One electron on the bare nuclei of C₃H₃NO₂ (SMILES C=C=C[N+](=O)[O-])

The 9 nuclei of C₃H₃NO₂ are fixed by this idealized Z-matrix, in bohr and degrees:
C1
C2 C1 2.45
C3 C2 2.45 C1 180
N4 C3 2.7 C2 126
O5 N4 2.35 C3 116 C2 180
O6 N4 2.35 C3 118 C2 0
H7 C1 2.05 C2 121 N4 180
H8 C1 2.05 C2 120 H7 180
H9 C3 2.05 C2 124 N4 180
One nonrelativistic electron in ℝ³ has H = −½Δ − Σ Zᵢ/rᵢ in atomic units. We enclose the deepest levels of this ion, C₃H₃NO₂⁴³⁺.

Bounds are rounded outwards (lower ones down, upper ones up). Percentages come from the printed numbers.

Near a nucleus Z, the other 8 attract by Φ + U₁ + U₂ + …, where the multipole Uₗ has the angular mean square (Mₗrˡ)²/(2l+1), so M₁ is the field. Its 1s level should be near e = −Z²/2 − Φ. Distances are shown rounded, but all sums use them unrounded.
N4: Φ = 6/6.84 + 6/4.59 + 6/2.7 + 2×8/2.35 + 1/8.51 + 1/7.52 + 1/3.91 ≈ 11.721, so e ≈ −36.221. The fields, 1.4 from O5, 1.4 from O6, 0.82 from C3, 0.28 from C2 and 4 more, combine to M₁ = 0.169; M₂ = 0.879 and M₃ = 0.505.
O5: Φ = 6/8.98 + 6/6.60 + 6/4.29 + 7/2.35 + 8/4.19 + 1/10.5 + 1/9.83 + 1/4.44 ≈ 8.290, so e ≈ −40.290. The fields, 1.3 from N4, 0.46 from O6, 0.33 from C3, 0.14 from C2 and 4 more, combine to M₁ = 2.18; M₂ = 0.678 and M₃ = 0.246.
O6: Φ = 6/6.95 + 6/5.24 + 6/4.33 + 7/2.35 + 8/4.19 + 1/8.89 + 1/6.95 + 1/6.02 ≈ 8.704, so e ≈ −40.704. The fields, 1.3 from N4, 0.46 from O5, 0.32 from C3, 0.22 from C2 and 4 more, combine to M₁ = 2.13; M₂ = 0.649 and M₃ = 0.242.

Cutting space into disjoint balls and their exterior, with Neumann conditions, lowers every level. For a nucleus alone in a ball of radius d, the slopes of hydrogen's regular s and p solutions at Zd give floors, in units of Z²: O (d = 0.7) has its first two levels above −0.503×64 and −0.181×64; N (d = 0.8) has its first two levels above −0.503×49 and −0.181×49; C (d = 0.7) has no level under −0.522×36; H (d = 0.6) has no level under −2.557. In C3's ball the others attract by at most Σ Z/(distance − 0.7) ≈ 6/4.2 + 6/1.75 + 7/2 + 8/3.59 + 8/3.63 + 1/5.51 + 1/5.49 + 1/1.35, which rounds up to 13.9. The exterior's potential is harmonic, so it is lowest on some ball's surface. For each ball, here are that attraction, the floors under its first two levels, and the floor under the potential on its surface.
ball | others | first | second | surface
C1 | 10.0 | −28.8 | – | −18.6
C2 | 12.8 | −31.6 | – | −21.4
C3 | 13.9 | −32.7 | – | −22.5
N4 | 16.7 | −41.4 | −25.6 | −25.5
O5 | 10.5 | −42.7 | −22.1 | −22.0
O6 | 11.0 | −43.2 | −22.6 | −22.5
H9 (the worst H) | 13.0 | −15.6 | – | −14.7
So at most 3 levels lie under ρ = −32.7, set by C3's first level, and the ground energy is at least −43.2, against −968 for the united atom. The balls tried give no ρ a full hartree above the 1s levels of C, so those aren't enclosed.

With that count, Temple's lower bound lies about σ²/(−32.7 − e) under the energy of a trial function with variance σ². A plain 1s has σ² ≈ M₁²/Z² + 9M₂²/2Z⁴ + 45M₃²/Z⁶. The factor 1 + Σ Uₗ(1/(lZ²) + r/((l+1)Z)), over l ≤ L, cancels those multipoles and gains about 9M₁²/4Z⁴ + 15M₂²/2Z⁶ + 525M₃²/8Z⁸.
N4: σ² ≈ 0.169²/49 + 0.879²/534 + 0.505²/2614 ≈ 0.0021, and with every remainder bounded it is at most 0.0022, costing 0.0022/3.52 = 0.00063. Polarizing gains 2.7×10⁻⁵ + 4.9×10⁻⁵ + 2.9×10⁻⁶, and leaves σ² ≤ 0.0016, 0.00012, 5.9×10⁻⁶ for L = 1, 2, 3.
O5: σ² ≈ 2.18²/64 + 0.678²/910 + 0.246²/5825 ≈ 0.075, and with every remainder bounded it is at most 0.075, costing 0.075/7.59 = 0.0099. Polarizing gains 0.0026 + 1.3×10⁻⁵ + 2.4×10⁻⁷, and leaves σ² ≤ 0.00079, 7.2×10⁻⁵, 5.6×10⁻⁵ for L = 1, 2, 3.
O6: σ² ≈ 2.13²/64 + 0.649²/910 + 0.242²/5825 ≈ 0.071, and with every remainder bounded it is at most 0.072, costing 0.072/8.00 = 0.0090. Polarizing gains 0.0025 + 1.2×10⁻⁵ + 2.3×10⁻⁷, and leaves σ² ≤ 0.00071, 6.6×10⁻⁵, 5.0×10⁻⁵ for L = 1, 2, 3.

Lehmann's method treats the 3 functions together: if (H−λ)(H−ρ) is negative on the span of m of them, m levels lie between λ and ρ. Terms between sites are bounded by Cauchy–Schwarz. This and Ritz's upper bounds take 0.3 s of interval arithmetic. The table has each level's enclosure without polarization, its widths before rounding as L grows, and the best enclosure.
level | near | L=0 | widths at L=1, 2, 3 | best | width/Φ
1 | O6 | [−40.7132, −40.7042] | 9×10⁻⁵, 7×10⁻⁶, 5×10⁻⁶ | [−40.706723, −40.706717] | 7×10⁻⁵%
2 | O5 | [−40.2995, −40.2895] | 0.0001, 9×10⁻⁶, 6×10⁻⁶ | [−40.292158, −40.292151] | 8×10⁻⁵%
3 | N4 | [−36.22135, −36.22071] | 0.0005, 3×10⁻⁵, 2×10⁻⁶ | [−36.220800, −36.220797] | 3×10⁻⁵%

The O levels spread over at least 0.414, from O6 up to O5. To more digits O5's e is in [−40.2895122, −40.2895121], so level 2 lies between 0.00263 and 0.00265 below it. The balls' −43.2 was 6.1% too low.